A perturbation series with a proved remainder for a hindered plane rotor

A plane rotor has H = −d²/dθ² + V with V = gP and P = 2 cos θ − cos 3θ, on 2π-periodic functions and in units of its rotational constant. E₀ is its lowest energy among states odd in θ. Enclose E₀ for every g ≥ 0.

Bounds are rounded outwards (lower ones down, upper ones up). Percentage gaps come from the rounded numbers as printed.

Writing ψ = f(θ) sin θ turns H into −∇² + V on f, where ∇²f = f″ + 2f′ cot θ, with weight sin²θ, and V gains the constant 1. Put c = cos θ ∈ [−1, 1].

For W = w(c) sin θ, E₀ lies between the extremes of the local energy of exp(−∫W), U = V + div W − W², where div W = 3cw − (1 − c²)dw/dc. Expand W = gW₁ + g²W₂, and make U constant order by order. At order k, div Wₖ must be a source's mean minus that source, where ⟨cⁿ⁺²⟩/⟨cⁿ⟩ = (n + 1)/(n + 4) and odd moments vanish.

Order 1. The source is P = 5c − 4c³, with mean 0. So div W₁ = 4c³ − 5c and W₁ = (4c²/5 − 17/15) sin θ.

Order 2. The source is −W₁² = 16c⁶/25 − 184c⁴/75 + 697c²/225 − 289/225, with mean 1/20 − 23/75 + 697/900 − 289/225 = −23/30. So div W₂ = −16c⁶/25 + 184c⁴/75 − 697c²/225 + 233/450 and W₂ = (−2c⁵/25 + 77c³/225 − 233c/450) sin θ.

What remains is U = 1 − 23g²/30 + g³A − g⁴W₂², with A = −2W₁W₂ = −16c⁹/125 + 964c⁷/1125 − 7874c⁵/3375 + 25c³/9 − 3961c/3375. Now
  3375A + 10085/8 = (c − 1/2)²[(c + 1)[(1 − c)[(c + 1)[(1 − c)[(c + 1)[432(c + 1)(1 − c) + 1272] + 108] + 2000] + 453] + 622] + 311/2] + 3643c²/4 ≥ 0
  10085/8 − 3375A = (c + 1/2)²[(1 − c)[(c + 1)[(1 − c)[(c + 1)[(1 − c)[432(c + 1)(1 − c) + 1272] + 108] + 2000] + 453] + 622] + 311/2] + 3643c²/4 ≥ 0
and as |cⁿ sin θ| ≤ √(nⁿ/(n + 1)ⁿ⁺¹), |W₂| ≤ (1/450)(25√5/6 + 231√3/8 + 233/2) ≤ √(1/6). So
  1 − 23g²/30 − 2017g³/5400 − g⁴/6 ≤ E₀ ≤ 1 − 23g²/30 + 2017g³/5400

At three couplings, the last bounds on E₀ and their gap as a share of the second-order term are
g | lower | upper | numerical (uncertified) | size of that term | gap
1/16 | 0.996911 | 0.997097 | 0.997008 | 0.00299 | 6.2%
1/4 | 0.9455 | 0.9580 | 0.9527 | 0.0479 | 26%
1 | −0.31 | 0.61 | 0.35 | 0.767 | 120%